²⁹Si in the d5/2–s1/2–d3/2 shell model with a surface delta force

²⁹Si is modelled as six protons and seven neutrons outside an inert ¹⁶O core, in the finite basis of the orbits 0d5/2, 1s1/2 and 0d3/2 at ε = 0, 0.9 and 5.1 MeV. They interact only through the surface delta force −4πA δ(Ω₁₂), with all radial integrals set to 1 and A = 0.7 MeV for pairs of isospin 0 and 1 MeV for isospin 1. Bound the ground-state energy E, the lowest of 80,115 levels.

Bounds are rounded outwards (lower ones down, upper ones up). Gaps come from the printed numbers, and each set of other percentages is rounded to sum to 100%, counting any unlisted rest.

Diagonal elements of the interaction V, in MeV:
d5/2–d5/2, J = 0…5: −3.00, −1.14, −0.69, −0.64, −0.29, −1.00
d5/2–s1/2, J = 2, 3: −0.56, −1.40 (T = 0) and −1.20, 0 (T = 1)
d5/2–d3/2, J = 1…4: −2.52, −1.00, −0.52, −1.00 (T = 0) and 0, −0.34, 0, −1.14 (T = 1)
s1/2–s1/2, J = 0, 1: −1.00, −0.70
s1/2–d3/2, J = 1, 2: −1.40, −0.84 (T = 0) and 0, −0.80 (T = 1)
d3/2–d3/2, J = 0…3: −2.00, −0.84, −0.40, −0.84
Between J = 0 pairs in d5/2, s1/2, d3/2, V ≈ [−3.00, −1.73, −2.45; −1.73, −1.00, −1.41; −2.45, −1.41, −2.00].

Average over all determinants of protons (d5/2)⁶, neutrons (d5/2)⁶ (s1/2)¹. Pair counts times means of the unrounded V, isospin 0 then 1, are 21·(−0.900) + 45·(−0.600) for d5/2–d5/2 and 3·(−1.050) + 9·(−0.500) for d5/2–s1/2. With Σε = 0.9, this centroid, which E can't exceed, is about −52.65.

H is the sum over 78 pairs of V + (ε₁ + ε₂)/12, whose lowest eigenvalues, with their (J, T), are at least −5.716 (0, 1), −3.905 (1, 0), −3.167 (2, 1) and −2.294 (3, 0). So E ≥ 78·(−5.716) ≥ −445.85. By Sasaki's bound one pair state holds at most (13 − 1)/2 = 6 pairs, so filling the multiplets gives E ≥ 18·(−5.716) + 18·(−3.905) + 42·(−3.167) ≥ −306.20.

Minimizing ⟨H⟩ over two-body density matrices that obey necessary conditions gives a lower bound. Coupled to good angular momentum, the matrix has 63 entries, with ⟨T²⟩ ≥ 3/4. D, Q and G require ⟨O†O⟩ ≥ 0 for O = aa, a†a† and a†a, and T1 and T2 require ⟨O†O + OO†⟩ ≥ 0 for a†a†a† and a†a†a, in blocks labelled by the rank and isospin of O. Where a row's optimum clearly violates a block not yet imposed, one is named.
conditions | blocks, largest size | E ≥ | gap | violated eigenvalue | time
D | 10, 5 | −445.81 | 4244% | G(1, 0): −6.5 | 30 ms
DQ | 20, 5 | −322.58 | 2883% | G(1, 0): −4.5 | 50 ms
DG | 22, 8 | −70.83 | 101% | Q(3, 0): −0.16 | 80 ms
DQG | 32, 8 | −70.29 | 95% | T2(3/2, 1/2): −0.20 | 90 ms
+T1 | 45, 22 | −69.59 | 87% | T2(3/2, 1/2): −0.13 | 0.2 s
+T2 | 60, 66 | −66.10 | 49% | – | 1 s
From above, Hartree–Fock (0.2 s) gives −56.44 and diagonalization (80,115 states, 11 s) gives −61.70. So −66.10 ≤ E ≤ −61.70 MeV, with the lower bound from the +T2 row, whose own certificate isn't printed. Gaps to that upper bound are shares of 9.05 MeV, the trial state's gain below the centroid.

In the trial state, the DQG certificate's squares make up its gap of 8.59 MeV (G 92%, Q 7%, D 1%). Of its 12 G blocks, these matter most. Listed, from unrounded values, are the lowest eigenvalue at the DQ optimum, the MeV lost if the block is dropped, its squares' value in the trial state, and the main transitions in its leading square.
block | eigenvalue | loss | value | transitions
(1, 0) | −4.50 | 18 | 0.84 | 44% d3/2→d5/2, 26% d3/2→d3/2, 12% s1/2→s1/2
(1, 1) | −1.17 | 6.5 | 1.51 | 50% d3/2→d5/2, 24% d5/2→d5/2, 9% s1/2→s1/2
(3, 0) | −4.50 | 5.3 | 1.52 | 30% s1/2→d5/2, 27% d5/2→s1/2, 21% d5/2→d5/2
(2, 1) | −1.12 | 4.9 | 1.12 | 29% d3/2→s1/2, 26% s1/2→d5/2, 25% d3/2→d5/2
(2, 0) | −4.30 | 2.4 | 0.95 | 37% d3/2→d5/2, 26% d3/2→s1/2, 14% s1/2→d3/2
(3, 1) | −1.17 | 1.3 | 1.50 | 27% s1/2→d5/2, 27% d5/2→d5/2, 20% d5/2→s1/2
(4, 0) | −4.18 | 0.57 | 0.37 | 77% d3/2→d5/2, 23% d5/2→d3/2
(5, 0) | −3.88 | 0.056 | 0.12 | 100% d5/2→d5/2

The orbits' occupations (uncertified), and the number of pairs in the fullest J = 0 isotriplet, with I the total spin:
optimum | d5/2 | s1/2 | d3/2 | pairs | ⟨I²⟩
DQ | 6.83 | 2.17 | 4.00 | 55.24 | −554.6
DQG | 8.12 | 2.51 | 2.37 | 3.85 | 0.1
+T1 | 8.23 | 2.50 | 2.28 | 4.17 | 0.04
+T2 | 8.87 | 2.60 | 1.53 | 3.26 | 2.2
Hartree–Fock | 9.43 | 2.63 | 0.93 | 2.04 | 15.7
diagonalization | 9.51 | 2.35 | 1.14 | 2.86 | 0.8

With ⟨H⟩ ≤ −61.7 added, the last rung proves that the lowest state has, on average, 6.75 to 11.12 nucleons in d5/2, 0.72 to 3.89 in s1/2 and 0.15 to 3.57 in d3/2. So d5/2 holds at least 0.88 fewer than the 12 of simple filling.